Coupled CH₃ and CD₃ tops in acetone oxime

In acetone oxime (SMILES CC(C)=NO), with the dihedral C–N–O–H near 180°, top 1 is a CH₃ on C and top 2 a CD₃ on C, with top 1 nearer to the O atom. Let φᵢ be top i's angle from the potential's minimum, right-handed about the bond that points out to it. With pᵢ = −i∂/∂φᵢ, yᵢ = 1 − cos 3φᵢ and sᵢ = sin 3φᵢ, the model on the torus is, in cm⁻¹,

H = 5.39p₁² + 2.9p₂² − 0.17p₁p₂ + 60y₁ + 471y₂ − 47y₁y₂ + 39s₁s₂.

The potential was fitted to MP2/def2-TZVP energies of relaxed structures (rms error 8 cm⁻¹), and the kinetic terms come from the moments of inertia; the rounded numbers define H. Each pᵢ is conserved modulo 3. Let E(σ₁,σ₂) be the lowest level with pᵢ ≡ σᵢ, and bound E(0,0), E(1,0), E(0,1), E(1,1) and E(1,−1) well enough to order them. All claims are about this model, not about experiment.

Bounds, including derived ones and the separated tops' levels, are rounded outwards (lower ones down, upper ones up), unless marked ≈. The percentage comes from the printed numbers.

First separate the tops, using −0.17p₁p₂ ≥ −0.085(p₁² + p₂²), −47y₁y₂ ≥ −23.5(y₁² + y₂²) and 39s₁s₂ ≥ −19.5(s₁² + s₂²), with y² = 2y − s². Then H ≥ h₁ + h₂, with h₁ = 5.305p₁² + 13y₁ + 4s₁² and h₂ = 2.815p₂² + 424y₂ + 4s₂². Plane waves with a bounded tail give their two lowest levels from below: h₁ has 13.221 and 63.221 for σ = 0, and 17.398 and 38.2 for σ = ±1; h₂ has 72.271 and 213.241 for σ = 0, and 72.271 and 213.241 for σ = ±1. The sum of the two tops' lowest levels bounds a sector's lowest level. The smaller sum with one top excited, β, bounds its next level.

sector | separable bound | β
(0,0) | 85.492 | 135.492
(1,0) | 89.669 | 110.471
(0,1) | 85.492 | 135.492
(1,1) | 89.669 | 110.471
(1,−1) | 89.669 | 110.471

Against the upper bound E(0,0) ≤ 109.148855 found below, this is 23.7 too low (22% of E(0,0), in 400 ms), whereas the product state closest to the last Ritz vector below gives E(0,0) ≤ 109.68, 0.53 higher. Switching on one coupling at a time (uncertified), −0.17p₁p₂ moves the level by −0.0044 and leaves a slack of 1.3; −47y₁y₂ moves the level by −1.4 and leaves a slack of 11; 39s₁s₂ moves the level by −0.39 and leaves a slack of 10.

In waves with pᵢ = σᵢ + 3kᵢ, the diagonal is the kinetic energy plus 484, and the elements for a step in (p₁, p₂) are −6.5 for ±(3, 0), −212 for ±(0, 3), −21.5 for ±(3, 3) and −2 for ±(3, −3). Keep |kᵢ| ≤ M. The Ritz vector's mean and variance, evaluated exactly, go into Temple's inequality with β. In the table it first beats the separable bound at M = 4, where it is 109.275 − 116.41/(135.492 − 109.275) ≈ 104.83 for E(0,0). Differences between sectors are taken before the levels' bounds are rounded.

M | E(0,0) | E(1,0) − E(0,0) | E(0,1) − E(0,0) | E(1,1) − E(1,−1) | time
1 | no bound | no bound | no bound | no bound | 9 ms
2 | [−337, 123] | no bound | [−534, 461] | no bound | 10 ms
3 | [65, 111] | no bound | [−53, 46] | no bound | 30 ms
4 | [104.8, 109.3] | [−318, 6] | [−6, 5] | [−504, 505] | 50 ms
5 | [108.90, 109.16] | [−13, 2] | [−0.39, 0.26] | [−22, 22] | 70 ms
6 | [109.1408, 109.1490] | [0.38, 0.84] | [−0.015, 0.009] | [−0.8, 0.8] | 100 ms
7 | [109.14869, 109.14886] | [0.8153, 0.8243] | [−0.00034, 0.00017] | [−0.019, 0.019] | 200 ms
8 | [109.148852, 109.148855] | [0.82398, 0.82411] | [−4.8×10⁻⁶, 2.3×10⁻⁶] | [−0.00027, 0.00027] | 200 ms
9 | [109.148854, 109.148855] | [0.82409, 0.82410] | [0.61×10⁻⁷, 1.27×10⁻⁷] | [−2.6×10⁻⁶, 2.6×10⁻⁶] | 300 ms
10 | [109.148854, 109.148855] | [0.82409, 0.82410] | [1.0776×10⁻⁷, 1.0820×10⁻⁷] | [−2.1×10⁻⁸, 1.4×10⁻⁸] | 400 ms
11 | [109.148854, 109.148855] | [0.82409, 0.82410] | [1.0808×10⁻⁷, 1.0809×10⁻⁷] | [−3.69×10⁻⁹, −3.52×10⁻⁹] | 400 ms

The sign of E(1,0) − E(0,0) is fixed at M = 6, the sign of E(0,1) − E(0,0) is fixed at M = 9 and the sign of E(1,1) − E(1,−1) is fixed at M = 11. The last row's bounds also put E(1,0) − E(0,1) in [0.82409, 0.82410] and E(1,1) − E(1,0) in [9.776×10⁻⁸, 9.787×10⁻⁸], so the order in acetone oxime is E(0,0) < E(0,1) < E(1,0) < E(1,1) < E(1,−1). The splitting E(1,0) − E(0,0) is 24.705 to 24.706 GHz. For independent tops the splittings would add; here the mean of E(1,±1) departs from that by an amount in [−8.52×10⁻⁹, −8.41×10⁻⁹]. Alone, and uncertified, −0.17p₁p₂ would make E(1,1) − E(1,−1) equal to −3.8×10⁻¹⁰, and 39s₁s₂ to −4.5×10⁻¹².

Gaps and ratios use the printed bounds unless stated. Intermediate decimals and uncertified values are each rounded from full precision. The conclusions use the row M = 11.